A local average in the hard-core lattice gas on the dice lattice

The infinite dice lattice has sites A, B and C in each cell (x,y). The bonds are A–B, A–B(−1,0), A–B(0,−1), B–C, B–C(−1,0), B–C(0,−1) and their translates, where a bare letter means cell 0. Each site holds n = 0 or 1 particles. The Boltzmann weight has a factor (1 − nᵢnⱼ) for each bond and (1/4)^nᵢ for each site. Bound ⟨nᵢ⟩ on site B, averaged over the lattice's symmetries, in any periodic Gibbs state.

Bounds are rounded outwards (lower ones down, upper ones up), and the gaps between them come from the printed numbers.

Averaging over lattice symmetries keeps a state Gibbs. In a Gibbs state any finite set of free sites has Boltzmann probabilities given its boundary (the Dobrushin–Lanford–Ruelle equations), but the boundary's distribution is unknown. So any quantity's average lies between its least and greatest conditional mean, and terms that average to zero by symmetry may be added to it first. The tables give these conditional means, with one boundary state for each distinct row of means, and in each ⟨X⟩ is the wanted average. Boundary states that break an exclusion, or leave the free sites no allowed state, cannot occur and are left out.

Let site 0 = B be free, with the boundary 1 = A, 2 = A(1,0), 3 = A(0,1), 4 = C, 5 = C(−1,0), 6 = C(0,−1). Take X = n₀.
boundary | odds 0:1 | X
000000 | 4:1 | 1/5
000001 | 1:0 | 0
X is least at 000001, so ⟨X⟩ ≥ 0. X is greatest at 000000, so ⟨X⟩ ≤ 1/5.

Let sites 0 = B(−1,0) and 1 = A be free, with the boundary 2 = A(−1,0), 3 = A(−1,1), 4 = C(−1,0), 5 = C(−2,0), 6 = C(−1,−1), 7 = B, 8 = B(0,−1). Take X = n₀, Y = (n₇ + n₈)/2, V = n₁ and W = (n₂ + n₃)/2. By symmetry ⟨X⟩ = ⟨Y⟩ and ⟨V⟩ = ⟨W⟩.
boundary | odds 00:01:10 | X | Y | V | W | X + (1/7)(X − Y) − (8/41)(V − W)
0000000 | 4:1:1 | 1/6 | 0 | 1/6 | 0 | 136/861
0000001 | 4:0:1 | 1/5 | 1/2 | 0 | 0 | 0.157
0000011 | 4:0:1 | 1/5 | 1 | 0 | 0 | 0.086
0000100 | 4:1:0 | 0 | 0 | 1/5 | 0 | −0.039
0000110 | 1:0:0 | 0 | 1/2 | 0 | 0 | −0.071
0001011 | 1:0:0 | 0 | 1 | 0 | 0 | −0.143
0100000 | 4:1:0 | 0 | 0 | 1/5 | 1/2 | 0.059
0100001 | 1:0:0 | 0 | 1/2 | 0 | 1/2 | 0.026
0100011 | 1:0:0 | 0 | 1 | 0 | 1/2 | −0.045
1100000 | 4:1:0 | 0 | 0 | 1/5 | 1 | 0.156
1100001 | 1:0:0 | 0 | 1/2 | 0 | 1 | 0.124
1100011 | 1:0:0 | 0 | 1 | 0 | 1 | 0.052
X is least at 0000100, 0000110 and seven other rows, so ⟨X⟩ ≥ 0. X + (1/7)(X − Y) − (8/41)(V − W) is greatest at 0000000, so ⟨X⟩ ≤ 136/861.

Let sites 0 = C(−1,−1), 1 = B(−1,0) and 2 = A be free, with the boundary 3 = B(−1,−1), 4 = B(0,−1), 5 = A(−1,0), 6 = A(−1,1), 7 = C(−1,0), 8 = C(−2,0), 9 = B. Take X = n₁, Y = (n₃ + n₄ + n₉)/3, V = (n₀ + n₂)/2 and W = (n₅ + n₆ + n₇ + n₈)/4. By symmetry ⟨X⟩ = ⟨Y⟩ and ⟨V⟩ = ⟨W⟩.
boundary | odds 000:001:010:100:101 | X | Y | V | W | X + (1/7)(X − Y) − (5/7)(V − W) | X + (5/14)(X − Y) − (4/21)(V − W)
0000000 | 16:4:4:4:1 | 4/29 | 0 | 5/29 | 0 | 1/29 | 94/609
0000001 | 4:0:1:1:0 | 1/6 | 1/3 | 1/12 | 0 | 0.083 | 0.091
0000010 | 16:4:0:4:1 | 0 | 0 | 1/5 | 1/4 | 0.036 | 0.010
0000011 | 4:0:0:1:0 | 0 | 1/3 | 1/10 | 1/4 | 0.060 | −0.090
0000110 | 16:4:0:4:1 | 0 | 0 | 1/5 | 1/2 | 0.214 | 0.057
0001011 | 4:0:0:1:0 | 0 | 1/3 | 1/10 | 1/2 | 0.238 | −0.043
0001110 | 16:4:0:4:1 | 0 | 0 | 1/5 | 3/4 | 0.393 | 0.105
0011011 | 4:0:0:1:0 | 0 | 1/3 | 1/10 | 3/4 | 0.417 | 0.005
0011110 | 16:4:0:4:1 | 0 | 0 | 1/5 | 1 | 0.571 | 0.152
0100000 | 4:0:1:0:0 | 1/5 | 1/3 | 0 | 0 | 0.181 | 0.152
0100001 | 4:0:1:0:0 | 1/5 | 2/3 | 0 | 0 | 0.133 | 0.033
0100010 | 1:0:0:0:0 | 0 | 1/3 | 0 | 1/4 | 0.131 | −0.071
0100011 | 1:0:0:0:0 | 0 | 2/3 | 0 | 1/4 | 0.083 | −0.190
0100110 | 1:0:0:0:0 | 0 | 1/3 | 0 | 1/2 | 0.310 | −0.024
0101011 | 1:0:0:0:0 | 0 | 2/3 | 0 | 1/2 | 0.262 | −0.143
0101110 | 1:0:0:0:0 | 0 | 1/3 | 0 | 3/4 | 0.488 | 0.024
0111011 | 1:0:0:0:0 | 0 | 2/3 | 0 | 3/4 | 0.440 | −0.095
0111110 | 1:0:0:0:0 | 0 | 1/3 | 0 | 1 | 0.667 | 0.071
1100001 | 4:0:1:0:0 | 1/5 | 1 | 0 | 0 | 0.086 | −0.086
1100011 | 1:0:0:0:0 | 0 | 1 | 0 | 1/4 | 0.036 | −0.310
1101011 | 1:0:0:0:0 | 0 | 1 | 0 | 1/2 | 0.214 | −0.262
X + (1/7)(X − Y) − (5/7)(V − W) is least at 0000000, so ⟨X⟩ ≥ 1/29. X + (5/14)(X − Y) − (4/21)(V − W) is greatest at 0000000, so ⟨X⟩ ≤ 94/609.

Using every such identity gives a linear program for the boundary states' probabilities. Each row below adds one set of free sites, which replaces any that it contains. Gaps are relative to |⟨nᵢ⟩|, which is 0.0759 at the last row's midpoint.
region added | unknowns | ⟨nᵢ⟩ ≥ | ⟨nᵢ⟩ ≤ | gap | time
each single site | 17 | 0.000 | 0.182 | 240% | 0.01 s
B(−1,0), A | 42 | 0.068 | 0.082 | 18% | 0.02 s
C(−1,−1), B(−1,0), A | 42 | 0.068 | 0.082 | 18% | 0.02 s
C(−2,0), B(−1,0), A | 69 | 0.0751 | 0.0820 | 9.1% | 0.06 s
B(0,−1), C(0,−1), A(1,−1), A | 69 | 0.0751 | 0.0820 | 9.1% | 0.07 s
C(−1,−1), B(0,−1), C(0,−1), A(1,−1), A | 42 | 0.0751 | 0.0820 | 9.1% | 0.05 s
C(0,−1), C(−1,0), A, B, A(1,0), A(0,1) | 46 | 0.0751 | 0.0820 | 9.1% | 0.07 s
C(0,−1), C(−1,0), A, B, C, A(1,0), A(0,1) | 13 | 0.0751 | 0.0820 | 9.1% | 0.02 s
C(0,−1), B(−1,0), C(−1,0), A, B, C, A(1,0), A(0,1) | 156 | 0.07538 | 0.07621 | 1.1% | 0.5 s
B(0,−1), C(0,−1), A(1,−1), C(−1,0), A, B, C, A(1,0), A(0,1) | 288 | 0.07563 | 0.07621 | 0.76% | 3 s

In row 8, the range is [0.0615, 0.2001] from one region and its own symmetries alone, [0.0713, 0.0851] with identities between single sites and [0.0751, 0.0820] with those between pairs. The largest shifts, in total variation, that each neighbour alone can cause in a site's distribution sum to as much as 6×1/5 = 1.20, so Dobrushin's criterion does not apply. With the weight (1/4)^(nᵢ) changed to w^(nᵢ), row 8 gives [0.0569, 0.0576] at w = 1/10, [0.0703, 0.0730] at w = 1/6, [0.0678, 0.0846] at w = 2/5 and [0.0488, 0.0773] at w = 3/5.